A two-dimensional trion with unlike holes: a lower bound from the local energy, built term by term

Particles 1, 2 and 3 move in the xy plane with masses 1, 1.25 and 1 and charges 1, 1 and −1, and their centre of mass is at rest. The distances of 1 and 2 from 3 are a and b, and from each other u. Throughout, ∇² stands for Σ∇ᵢ²/mᵢ and ∇f·∇g for Σ∇ᵢf·∇ᵢg/mᵢ, summed over the moving particles. E is the ground-state energy. In units with ħ = 1, in which the Coulomb energy of unit charges at unit distance is 1,
  H = −∇²/2 + V, with V = −1/a − 1/b + 1/u.
A large variational calculation gives E ≈ −1.19312 (computed), and the continuum starts at −10/9. The task is to prove a lower bound without a basis set.

The configurations are |a − b| ≤ u ≤ a + b. The cosines of the triangle's angles at 1, 2 and 3 are c₁ = (a² + u² − b²)/(2au), c₂ = (b² + u² − a²)/(2bu) and c = (a² + b² − u²)/(2ab). The lowest state is unique and has no nodes, so it is a function of a, b and u. With Δ = ∇²,
  |∇a|² = 2, |∇b|² = 9/5, |∇u|² = 9/5, ∇a·∇b = c, ∇a·∇u = c₁, ∇b·∇u = 4c₂/5, Δa = 2/a, Δb = 9/(5b), Δu = 9/(5u).

The local energy of φ = exp(−S) is
  W = Hφ/φ = V + ΔS/2 − |∇S|²/2.
For any state ψ of this form, integration by parts gives ⟨ψ|H − W|ψ⟩ = ∫|∇ψ − ψ∇φ/φ|²/2 ≥ 0, so E ≥ inf W (Barta's inequality). Here S must be finite inside the region. It may have cusps, but no kink across a surface, which would add a delta function to W. W is concave in the coefficients of S, so optimizing them is a convex problem with one constraint for each configuration, and only a few constraints are active. Adding a multiple of f to S changes W at the rate Δf/2 − ∇S·∇f. It can raise the best bound by at most its coefficient times the sum of these rates, weighted by the active constraints' Lagrange multipliers. Limits are for ε → 0⁺. Where W diverges, the constraint is that its leading coefficient is not negative, and the rates are those of that coefficient. The rates use the printed coefficients. Multipliers and optimized values are only computed. The multipliers add up to 1, apart from those where W diverges, and negligible ones are left out. “Proved” means that W ≥ the bound, with its denominators cleared, was verified rigorously for all configurations by Bernstein subdivision. Proved bounds are rounded down, and the gaps and their percentages come from the bounds and E as printed.

Start with S = αa + βb + γu, for which
  W = (α − 1)/a + (9β − 10)/(10b) + (9γ + 10)/(10u) − α² − 9β²/10 − 9γ²/10 − αβc − αγc₁ − 4βγc₂/5.
With γ = 0, β = 1.12 and α = 1, E ≥ −3.3 is proved, which leaves a gap of 2.1 to the computed E.
At the optimum, the active constraints are:
  (1) a = 1/ε + 2, b = 2, u = 1/ε (particle 1 far away, in line on the same side of 3): W → −α² − αβ − αγ − 0.9β² + 0.8βγ − 0.9γ² + 0.45β − 0.5, multiplier 0.5
  (2) a = 2, b = 1/ε + 2, u = 1/ε (particle 2 far away, in line on the same side of 3): W → −α² − αβ + αγ − 0.9β² − 0.8βγ − 0.9γ² + 0.5α − 0.5, multiplier 0.5
  (3) a = 2 + ε, b = ε, u = 2 (particle 2 at 3, in line on the same side of 3): εW → 0.9β − 1, multiplier 3.1
  (4) a = ε, b = 2 + ε, u = 2 (particle 1 at 3, in line on the same side of 3): εW → α − 1, multiplier 2.9
Constraint (1) lies on a = 1/ε + ℓ, b = ℓ, u = 1/ε for some ℓ, where
  W → (9β − 10)/(10ℓ) − (α + 0.5β + 0.5γ)² − 13(β − γ)²/20.

Each new term comes from a scan of simple ones, with constants sized from the variational wave function. Every candidate in turn is added, with all the coefficients roughly optimized, and one is picked by how much of the gap it closes, with a penalty for a long Δf. The other candidates shown are sampled afterwards, favouring those that gain, but leaving out any that beat it or nearly tie. Pairs of the candidates shown are tried too, though some may be skipped. A pair is kept only if it looks clearly better than those tried that include the term picked and have no tiny coefficient. The search also tries dropping a term that it added earlier, or changing any constant in it. These tries are reported only when they are adopted.

Round 1. About 180 candidates are tried for a term δf, including these:
  f = a²/(b + u), Δf = 8/(b + u) − 9a²/(5b(b + u)²) − 9a²/(5u(b + u)²) − 4a(c + c₁)/(b + u)² + 4a²(9 + 4c₂)/(5(b + u)³).
  f = b²/(2 + a + u), Δf = 36/(5(2 + a + u)) − 2b²/(a(2 + a + u)²) − 9b²/(5u(2 + a + u)²) − 4b(5c + 4c₂)/(5(2 + a + u)²) + 2b²(19 + 10c₁)/(5(2 + a + u)³).
  f = ln(1 + a − b + u), Δf = 2/(a(1 + a − b + u)) − 9/(5b(1 + a − b + u)) + 9/(5u(1 + a − b + u)) − 2(14 − 5c + 5c₁ − 4c₂)/(5(1 + a − b + u)²).
  f = ab/(a + b + u), Δf = (4a⁴ − 8a³b + 9a³u + 10a²u² − 10ab³ − 10abu² + 5b⁴ + 10b³u + 10b²u² − 5u⁴)/(5abu(a + b + u)²).
With all the coefficients optimized again:
  f | rates at (1), (2), (3), (4) | weighted sum | best δ | bound
  a²/(b + u) | −3.6, 0, −0.9, 0 | −4.6 | −0.18 | −2.84
  b²/(2 + a + u) | 0, −3.5, 0, −0.25 | −2.5 | no gain (meaning under about 1% of what is left to gain)
  ln(1 + a − b + u) | 0, 0.5, −0.18, 1 | 2.6 | no gain
  ab/(a + b + u) | −1.3, −1.3, 0.45, 0.5 | 1.5 | 0.68 | −2.38
Keep ab/(a + b + u), so that S = αa + βb + γu + δab/(a + b + u).
With δ = 0.7, γ = 0.4, β = 0.77 and α = 0.67, E ≥ −2.4 is proved, which leaves a gap of 1.2.
At the optimum, the active constraints are:
  (1) a = 1.2/ε, b = 1.09/ε, u = 0.29/ε (both far away, 13° apart as seen from 3): multiplier 1
  (2) a = 0.25ε, b = ε, u = 1.25ε (both at 3, in line on opposite sides of 3): εW → 4α + 0.9β + 0.72γ + 0.7964δ − 4.2, multiplier 0.62
  (3) a = ε, b = 0.11ε, u = 1.11ε (both at 3, in line on opposite sides of 3): the coefficient of 1/ε in W, multiplier 0.24

Round 2. About 180 candidates are tried for a term ηf, including these:
  f = ln(2 + a + u), Δf = 2/(a(2 + a + u)) + 9/(5u(2 + a + u)) − (19 + 10c₁)/(5(2 + a + u)²).
  f = (a − b)²/(1 + a + b)³, Δf = 4(a − b)/(a(1 + a + b)³) − 18(a − b)/(5b(1 + a + b)³) + 2(19 − 10c)/(5(1 + a + b)³) − 6(a − b)²/(a(1 + a + b)⁴) − 27(a − b)²/(5b(1 + a + b)⁴) − 12(a − b)/(5(1 + a + b)⁴) + 12(19 + 10c)(a − b)²/(5(1 + a + b)⁵).
  f = ln(0.2 + a + b − u), Δf = 2/(a(0.2 + a + b − u)) + 9/(5b(0.2 + a + b − u)) − 9/(5u(0.2 + a + b − u)) − 2(14 + 5c − 5c₁ − 4c₂)/(5(0.2 + a + b − u)²).
  f = 1/(3 + a + b), Δf = −2/(a(3 + a + b)²) − 9/(5b(3 + a + b)²) + 2(19 + 10c)/(5(3 + a + b)³).
  f = (a − b)/(10 + u), Δf = 2/(a(10 + u)) − 9/(5b(10 + u)) − 9(a − b)/(5u(10 + u)²) + 2(4c₂ − 5c₁)/(5(10 + u)²) + 18(a − b)/(5(10 + u)³).
With all the coefficients optimized again:
  f | rates at (1), (2), (3) | weighted sum | best η | bound
  ln(2 + a + u) | 0, 2.4, 0.91 | 1.7 | 0.66 | −2.01
  (a − b)²/(1 + a + b)³ | 0, 0, 0 | 0 | no gain
  ln(0.2 + a + b − u) | 0, 21, 42 | 23 | 0.066 | −2.05
  1/(3 + a + b) | 0, −0.54, −1.0 | −0.57 | −3.8 | −1.64
  (a − b)/(10 + u) | 0, 0.31, −0.72 | 0.019 | no gain
Keep 1/(3 + a + b), so that S = αa + βb + γu + δab/(a + b + u) + η/(3 + a + b).
With η = −4, δ = 1.33, γ = 0.3, β = 0.46 and α = 0.34, E ≥ −1.66 is proved, which leaves a gap of 0.47.
At the optimum, the active constraints are:
  (1) a = 2.53, b = 0.51, u = 2.12 (33° apart as seen from 3): multiplier 0.74
  (2) a = 0.31, b = 0.32, u = 0.63 (in line on opposite sides of 3): multiplier 0.26
  (3) a = ε, b = 1/ε + ε, u = 1/ε (particle 1 at 3, particle 2 far away, in line on the same side of 3): εW → α + δ/2 − 1, multiplier 0.77

Round 3. About 180 candidates are tried for a term ζf, including these:
  f = (a − b)²/(1 + a + b)³.
  f = ln(0.5 + b), Δf = 18/(5b(1 + 2b)²).
  f = ab/(1 + a + b)², Δf = 9a/(5b(1 + a + b)²) + 2b/(a(1 + a + b)²) + 2c/(1 + a + b)² − 2a(27 + 10c)/(5(1 + a + b)³) − 4b(3 + c)/(1 + a + b)³ + 6ab(19 + 10c)/(5(1 + a + b)⁴).
  f = a(b − u)/(1 + b + u).
With all the coefficients optimized again:
  f | rates at (1), (2), (3) | weighted sum | best ζ | bound
  (a − b)²/(1 + a + b)³ | 0.18, 1.3, 0 | 0.47 | 0.58 | −1.47
  ln(0.5 + b) | −1.5, 0.76, 0 | −0.91 | −0.0057 | −1.64
  ab/(1 + a + b)² | −0.17, −0.27, 0 | −0.20 | −1.4 | −1.50
  a(b − u)/(1 + b + u) | 0.11, −1.0, 0 | −0.18 | no gain
Keep (a − b)²/(1 + a + b)³, so that S = αa + βb + γu + δab/(a + b + u) + η/(3 + a + b) + ζ(a − b)²/(1 + a + b)³.
With ζ = 0.6, η = −4, δ = 1.53, γ = 0.23, β = 0.38 and α = 0.27, E ≥ −1.49 is proved, which leaves a gap of 0.30.

So far, S = 0.27a + 0.38b + 0.23u + 1.53ab/(a + b + u) − 4/(3 + a + b) + 0.6(a − b)²/(1 + a + b)³
gives E ≥ −1.49. The gap is 14% of the first one, and 360% of the binding energy. Optimized, all the terms give −1.47, and leaving out one that was added earlier would give:
  without ab/(a + b + u): −3.2
  without 1/(3 + a + b): −2.38

The search went further. Those steps are left out, as each gained little or was not proved, but they did lead to a better bound. The best one proved is E ≥ −1.43, which leaves a gap of 0.24, and comes from
  S = 0.335a + 0.47b − 0.1u + ab/(a + b + u) − 4/(3 + a + b) + 0.4(a − b)²/(1 + a + b)³ + 0.8 ln(10 + u²) − 0.1(a − b)²/(1 + u).